A wire network of eight cells at flux 2/5 per square

· · 1 1
· 2 3 4
5 6 7 ·
8 8 · ·

Equal digits mark the unit squares of one cell, and thin wires follow the cells' outlines. With f = 2/5 flux quanta per square, bound the lowest eigenvalue λ of (−i d/ds − a)², where a is the vector potential along a wire and junctions are Kirchhoff. In a superconductor, λ sets the Little–Parks shift of Tc.

Bounds are rounded outwards (lower ones down, upper ones up). Percentages come from the printed bounds.

From the picture's lower left corner, the junctions are at A(2, 3), B(3, 3), C(4, 3), D(1, 2), E(2, 2), F(3, 2), G(0, 1), H(1, 1), I(2, 1). A ring of length P whose flux is δ from an integer costs at least (2πδ/P)². Share out each wire's kinetic energy among rings:

cells enclosed | wires | P | flux | level | share | share×level ≥
1 | AB AC BC | 6 | 4/5 | π²/225 | 1/4 | 0.0109
2 | AD AE DE | 4 | 2/5 | π²/25 | 1/4 | 0.0986
4 | BC BF CF | 4 | 2/5 | π²/25 | 1/4 | 0.0986
5 | DG DH GH | 4 | 2/5 | π²/25 | 1/4 | 0.0986
7 | EF EI FI | 4 | 2/5 | π²/25 | 1/4 | 0.0986
8 | GH GI HI | 6 | 4/5 | π²/225 | 1/4 | 0.0109
1, 3, 4 | AC AE CF EF | 8 | 8/5 | π²/100 | 3/4 | 0.0740
5, 6, 8 | DE DG EI GI | 8 | 8/5 | π²/100 | 3/4 | 0.0740
2, 3, 6, 7 | AB AD BF DH FI HI | 8 | 8/5 | π²/100 | 3/4 | 0.0740

No wire's shares may exceed 1 in all, and each wire collects share×level from every ring through it. The phase θ is for later.

wire | cells beside it | ℓ | θ = 2πf∫x dy | share used | cost per probability
AB | 1, 3 | 1 | 0 | 1 | 0.0109 + 0.0740 = 0.0849
AC | 1 | 4 | −8π/5 | 1 | 0.0109 + 0.0740 = 0.0849
AD | 2 | 2 | −4π/5 | 1 | 0.0986 + 0.0740 = 0.1726
AE | 2, 3 | 1 | −8π/5 | 1 | 0.0986 + 0.0740 = 0.1726
BC | 1, 4 | 1 | 0 | 1/2 | 0.0109 + 0.0986 = 0.1095
BF | 3, 4 | 1 | −12π/5 | 1 | 0.0986 + 0.0740 = 0.1726
CF | 4 | 2 | −16π/5 | 1 | 0.0986 + 0.0740 = 0.1726
DE | 2, 6 | 1 | 0 | 1 | 0.0986 + 0.0740 = 0.1726
DG | 5 | 2 | 0 | 1 | 0.0986 + 0.0740 = 0.1726
DH | 5, 6 | 1 | −4π/5 | 1 | 0.0986 + 0.0740 = 0.1726
EF | 3, 7 | 1 | 0 | 1 | 0.0986 + 0.0740 = 0.1726
EI | 6, 7 | 1 | −8π/5 | 1 | 0.0986 + 0.0740 = 0.1726
FI | 7 | 2 | −12π/5 | 1 | 0.0986 + 0.0740 = 0.1726
GH | 5, 8 | 1 | 0 | 1/2 | 0.0986 + 0.0109 = 0.1095
GI | 8 | 4 | 8π/5 | 1 | 0.0109 + 0.0740 = 0.0849
HI | 6, 8 | 1 | 0 | 1 | 0.0109 + 0.0740 = 0.0849

The cheapest wire bounds the whole, so λ ≥ 0.0849, set by AB, AC, GI and HI. From above, London's trial state has constant modulus. If its phase winds (1, 0, 1, 0, 0, 1, 0, 1) times around the cells, its loop currents 2πj obey Kirchhoff's equations, with lengths as resistances and winding − flux as the source:

6j₁ − j₃ − j₄ = 1 − 4/5
4j₂ − j₃ − j₆ = −2/5
−j₁ − j₂ + 4j₃ − j₄ − j₇ = 1 − 2/5
−j₁ − j₃ + 4j₄ = −2/5
4j₅ − j₆ − j₈ = −2/5
−j₂ − j₅ + 4j₆ − j₇ − j₈ = 1 − 2/5
−j₃ − j₆ + 4j₇ = −2/5
−j₅ − j₆ + 6j₈ = 1 − 4/5

Thus j = (13, −10, 37, −16, −16, 37, −10, 13)/285, and Σj×(right side) = 352/1425. Times 4π², over the total length 26, this gives λ ≤ 0.3751. The windings (1, 1, 0, 0, 0, 0, 1, 1) give the next-lowest value, 0.4391.

Solving on each wire gives an exact count. The levels below k² number Σ⌊kℓ/π⌋ plus the negative pivots of the Hermitian matrix with diagonal Σ cot kℓ and off-diagonals −Σexp(iθ)/sin kℓ.

Here every kℓ is below π, so only the pivots count.

k | pivots, A to I | count
0.4788 | 4.20, 4.66, 0.768, 4.42, 4.68, 2.77, 1.88, 3.08, 0.0012 | 0
0.4789 | 4.20, 4.66, 0.766, 4.42, 4.68, 2.76, 1.88, 3.08, −0.0056 | 1

The count gives 0.229249 ≤ λ ≤ 0.229346. The rings reach 37% of that upper bound, and London's exceeds it by 64%.

The three methods at this and other fields:

flux f | rings' bound, best shares | λ | London's bound | windings
1/12 | 0.0551 | 0.0707 to 0.0708 | 0.0718 | (0, 0, 0, 0, 0, 0, 0, 0)
1/6 | 0.127 | 0.233 to 0.234 | 0.279 | (1, 0, 0, 0, 0, 0, 0, 1)
1/4 | 0.139 | 0.246 to 0.247 | 0.340 | (1, 0, 0, 0, 0, 0, 0, 1)
1/3 | 0.105 | 0.259 to 0.260 | 0.422 | (1, 0, 0, 0, 0, 1, 0, 1)
2/5 | 0.0896 | 0.229249 to 0.229346 | 0.376 | (1, 0, 1, 0, 0, 1, 0, 1)
5/12 | 0.0685 | 0.222 to 0.223 | 0.365 | (1, 0, 1, 0, 0, 1, 0, 1)
1/2 | 0.150 | 0.220 to 0.221 | 0.400 | (1, 0, 1, 0, 0, 1, 0, 1)